Boundary terms in a cluster bound for the Hubbard model with exchange on a chain with triangles, four-rings and six sites per cell at n = 1

Spin-½ electrons move on an infinite one-dimensional lattice with sites A, B, C, D, E and F in each cell. Each cell's bonds, with the far end's cell offset in brackets, are of four types:
  α: A–D
  β: B–C, E–F
  γ: B–F, C–E
  δ: C–D, D–E, B–D(1), F–D(1)
Coordination numbers are 1 for A, 3 for B, C, E and F, and 5 for D.

  H = Σ_bonds [−t T_ij + J S_i·S_j] + Σ_sites U d_i,

with T_ij = Σ_σ (c†_iσ c_jσ + h.c.), n_i = n_i↑ + n_i↓, d_i = n_i↑ n_i↓ and S_i the spin at i. Here t = 1, J = −1 and U = 4. There is n = 1 electron per site, and e is the ground-state energy per site.

Take the clusters I = A0 C0 D0 E0 and II = B0 C0 E0 F0, with sites numbered 1 to 4 in that order. Sites are named by position, so B1 is site B of cell 1. Which equalities between the means of equivalent operators raise their lower bound on e most, once the weights of H's own terms are optimized?

Bounds are rounded outwards (lower ones down, upper ones up). Gaps and percentages come from the printed numbers.

Averaging a ground state over the lattice's symmetries keeps its energy and gives equivalent terms equal means. The equivalent sites are B ~ C ~ E ~ F. So if a cluster operator h has the same total coefficient, for each type of term, as one cell of H − μ Σ n_i, then 6e − 6μ = ⟨h⟩, which is at least the lowest level λ of h over all sectors of particle number and Sᶻ. Each bound has its own best μ, and a cluster's means refer to a mixture of the lowest states of h with the right density. Cluster I has the bonds α 13, γ 24, δ 23 34. Cluster II has the bonds β 12 34, γ 14 23. Equal weights on all their symmetric copies give
  h on I = −(T_13 + T_24) − 2(T_23 + T_34) + 4(d_1 + d_2 + d_3 + d_4) − (S_1·S_3 + S_2·S_4) − 2(S_2·S_3 + S_3·S_4) − μ[(n_1 + n_2 + n_3 + n_4)],
  h on II = −(T_12 + T_34) − 0.5(T_14 + T_23) + 2(d_1 + d_2 + d_3 + d_4) − (S_1·S_2 + S_3·S_4) − 0.5(S_1·S_4 + S_2·S_3) − μ[0.5(n_1 + n_2 + n_3 + n_4)],
and, adding the two λ, e ≥ −0.7488 at μ ≈ 1.96. The largest sector has 36 states. Some of the means that should agree are (uncertified)
  d_2 in I 0.178, d_1 in II 0.147;
  T_24 in I 0.140, T_14 in II 0.934;
  S_2·S_4 in I 0.125, S_1·S_4 in II −0.081;
  n_2 in I 1.070, n_1 in II 1.000.
The optimized weights, at μ = 2.32, round to
  h on I = −T_13 − 0.76 T_24 − 4(T_23 + T_34)/2 − S_1·S_3 + 0.3 S_2·S_4 − 4(S_2·S_3 + S_3·S_4)/2 + 4 d_1 + 7.82(d_2 + d_4)/2 + 4 d_3 − 2.32 n_1 − 4.15(n_2 + n_4)/2 − 2.32 n_3.
  h on II = −2(T_12 + T_34)/2 − 1.24(T_14 + T_23)/2 − 2(S_1·S_2 + S_3·S_4)/2 − 2.3(S_1·S_4 + S_2·S_3)/2 + 8.18(d_1 + d_2 + d_3 + d_4)/4 − 5.13(n_1 + n_2 + n_3 + n_4)/4.
With 0, 1, 2, … electrons the lowest levels are about 0.00, −5.56, −9.41, −11.596, −11.598, −11.02, −9.04, −6.19, −1.76 on I; 0.00, −2.90, −5.04, −6.23, −6.744, −6.745, −6.08, −4.46, −2.08 on II. The proved minima give e ≥ [−11.5977 − 6.7452 + 2.32 × 6]/6 ≥ −0.7372. A separate certificate, not shown, has less rounded coefficients, and its own minima over all particle numbers give −0.7369.

Upper bounds come from trial states. Uncorrelated sites, filled at random so as to minimize just the on-site terms, have energy 0. A Hartree–Fock state (local spins up to 0.45, a net spin of 0.03 per site) gives e ≤ −0.4296. Matrix-product states of bond dimension 16, 40 and 100 give e ≤ −0.4967, −0.5044 and −0.5053. A gap is the distance from a lower bound to −0.5053, relative to the energy 0.5053 gained over the uncorrelated sites.

If operators O₁ and O₂ are equivalent in the lattice, a multiple of O₁ − O₂ may be added to h, and the best one forces ⟨O₁⟩ = ⟨O₂⟩. Below, operators are averaged over the permutations generated by (2 4) in I, and by (1 2)(3 4) and (1 3)(2 4) in II. We write P_ij = c†_i↑ c†_i↓ c_j↓ c_j↑ + h.c., X_ij = Σ_σ (c†_iσ c_jσ + h.c.) n_i,−σ and Y_ij = Σ_σ (c†_iσ c_jσ + h.c.)(n_i,−σ − n_j,−σ)². For the five types of operator whose means disagree most, among simple ones on up to three orbitals, imposing just the most violated relation gives
  X_24 in I − X_14 in II, with mean 0.190: e ≥ −0.6976;
  P_14 in II − P_24 in I, with mean 0.081: e ≥ −0.7189;
  n_1 n_4 in II − n_2 n_4 in I, with mean 0.060: e ≥ −0.7309;
  Y_14 in II − Y_24 in I, with mean 0.038: e ≥ −0.7340;
  n_1 d_4 in II − n_2 d_4 in I, with mean 0.036: e ≥ −0.7274.
Each step below makes such trials and keeps the best, reoptimizing all coefficients. An arrow is a translation, and ~ another symmetry.
step | O₁ | O₂ | their sites | ⟨O₁⟩, ⟨O₂⟩ before | both after | lower bound | its rise as a share of the starting gap
1 | X_24 in I | X_14 in II | C0 E0 ~ B0 F0 | 0.267, 0.077 | 0.225 | −0.6976 | 17%
2 | P_14 in II | P_24 in I | B0 F0 ~ C0 E0 | 0.016, −0.046 | −0.009 | −0.6911 | 2.8%
3 | d_1 d_4 in II | d_2 d_4 in I | B0 F0 ~ C0 E0 | 0.026, 0.019 | 0.023 | −0.6905 | 0.3%
4 | Y_14 in II | Y_24 in I | B0 F0 ~ C0 E0 | 0.106, 0.097 | 0.103 | −0.6904 | 0.04%
5 | n_1 n_4 in II | n_2 n_4 in I | B0 F0 ~ C0 E0 | 1.050, 1.045 | 1.048 | −0.6903 | 0.04%

Optimizing the weights of H's terms imposes 4 relations and gives −0.7369. Whole families add to that:
family | more relations | lower bound | share of that gap closed
+ X_ij | 1 | −0.6976 | 17%
+ P_ij | 1 | −0.7189 | 7.8%
+ d_i d_j | 1 | −0.7202 | 7.2%
+ n_i d_j | 1 | −0.7274 | 4.1%
+ n_i n_j | 1 | −0.7309 | 2.6%
+ Y_ij | 1 | −0.7340 | 1.3%
+ the families on up to two orbitals together | 6 | −0.6902 | 20%
The single families' largest mismatches at the optimized weights are X_24 in I 0.267 against X_14 in II 0.077; P_14 in II 0.013 against P_24 in I −0.068; d_1 d_4 in II 0.027 against d_2 d_4 in I 0.000; n_1 d_4 in II 0.161 against n_2 d_4 in I 0.125; n_1 n_4 in II 1.035 against n_2 n_4 in I 0.975; Y_14 in II 0.072 against Y_24 in I 0.034.
The last row took 0.1 s from a warm start, and the five chosen relations reach 99.8% of its gain over their starting point.

The gap 0.1849 of the best bound splits among the terms of H by the difference of their uncertified means:
term | coefficient per site | mean in the bound | in the best trial state | part of the gap
d_i on A | 2/3 | 0.024 | 0.039 | 0.010
d_i on B, C, E and F | 8/3 | 0.182 | 0.155 | −0.072
d_i on D | 2/3 | 0.152 | 0.188 | 0.024
T_ij on α bonds | −1/6 | 0.542 | 0.512 | 0.005
S_i·S_j on α bonds | −1/6 | −0.021 | 0.003 | −0.004
T_ij on β bonds | −1/3 | 1.564 | 0.684 | 0.293
S_i·S_j on β bonds | −1/3 | −0.363 | −0.010 | −0.118
T_ij on γ bonds | −1/3 | 0.233 | 0.915 | −0.227
S_i·S_j on γ bonds | −1/3 | 0.055 | −0.108 | 0.054
T_ij on δ bonds | −2/3 | 1.293 | 0.829 | 0.309
S_i·S_j on δ bonds | −2/3 | −0.228 | −0.094 | −0.089

Result: −0.6902 ≤ e ≤ −0.5053, a gap of 37%. The lower bound comes from adding the families on up to two orbitals together, by a separate certificate that is not shown. The best mean-field energy found, −0.4296, is too high by 0.0757 to 0.2606.